A Delsarte–Yudin test of the harmonic frame {0, 1, 4, 8, 15, 20} modulo 28 as a ground state of −ln r on ℂP⁵

N = 28 pure states of a system with 6 levels act as classical particles. Unit vectors x and y have the distance r = √(1 − |⟨x,y⟩|²). The energy E sums −ln r over all 378 pairs, and E₀ is its minimum. The candidate is the states with amplitudes ω^(ja)/√6, where ω = exp(2πi/28), a runs over 0, 1, 4, 8, 15, 20, and j = 0, …, 27.

Bounds are rounded outwards (lower ones down, upper ones up). Unlike other decimals, differences from a bound (also as percentages) use its printed value.

Among the a, the differences 1, 2, …, 14 modulo 28 occur 1, 0, 1, 2, 1, 0, 2, 2, 1, 0, 1, 2, 1, 2 times. So |Σ ω^(ja)|² = 2, 4, 2, 8, 2, 4, 16, 8, 2, 4, 2, 8, 2, 4 for j = 1, …, 14, and dividing by 36 gives the squared overlaps.

With t = |⟨x,y⟩|², a pair has f(t) = −½ ln(1 − t). The zonal polynomials of ℂP⁵ are P₁ = (6t − 1)/5, P₂ = (28t² − 14t + 1)/15, P₃ = (120t³ − 108t² + 24t − 1)/35, … Decimals are calculated from unrounded values, and then rounded.
t | partners n | f | P₁ | P₂ | P₃
1/18 | 12 | 0.0285792 | −2/15 | 5/243 | 1/1701
1/9 | 7 | 0.0588915 | −1/15 | −17/1215 | 121/8505
2/9 | 6 | 0.125657 | 1/15 | −59/1215 | 11/1215
4/9 | 2 | 0.293893 | 1/3 | 5/243 | −55/1701
So E/N = ½ Σ n f = 1.04846. The candidate's structure factors S_k = 1 + Σ n P_k are S₁ = 0, S₂ = 364/405, S₃ = 148/135, so it's a 1-design. Any configuration's S_k are sums of squares, and for h = Σ c_k P_k,
2E/N = 28c₀ − h(1) + Σ n (f − h) + Σ_(k≥1) c_k S_k.
A bound needs h ≤ f and c₁, c₂, … ≥ 0.

Interpolating f at its own 1/18, 1/18, 1/9, 1/9, 2/9, 2/9, 4/9, 4/9 gives Newton coefficients 0.0285792, 0.529412, 0.291777, 0.216617, 0.201861, 0.203006, 0.283072, 0.414219, and h = 0.0999706 + 0.582593 P₁ + 0.31594 P₂ + 0.208376 P₃ + 0.130979 P₄ + 0.0670558 P₅ + 0.0237168 P₆ + 0.00429525 P₇. It proves E₀/N ≥ 0.6831, and misses the candidate by (c₂S₂ + c₃S₃ + c₄S₄ + c₅S₅ + c₆S₆ + c₇S₇)/2 ≈ 0.365.

With S₁ = 0 the 27 partners have the mean t = 11/81, so Jensen's inequality suggests a tangent there. At t = 11/81, f = 0.072977 and f′ = 0.578571, so the tangent is h = 0.0908341 + 0.482143 P₁. The slack f − h = (t − 11/81)² f⁽²⁾(ξ)/2 is nonnegative, like every derivative of f. Hence E₀/N ≥ (28c₀ − h(1))/2 ≈ (28 × 0.0908341 − 0.572977)/2, and
0.9851 ≤ E₀/N ≤ 1.0485.

These bounds differ by 0.0634, which is 21% of the 0.302 saved over random positions. Of the slack, 19.3% comes from t = 1/18, 1.1% from t = 1/9, 12.7% from t = 2/9 and 66.9% from t = 4/9. The candidate is not a ground state: numerical descent reaches a verified E/N ≤ 0.9868, which is below the candidate's E/N by 0.0617, or 97% of the gap. So 0.9851 ≤ E₀/N ≤ 0.9868.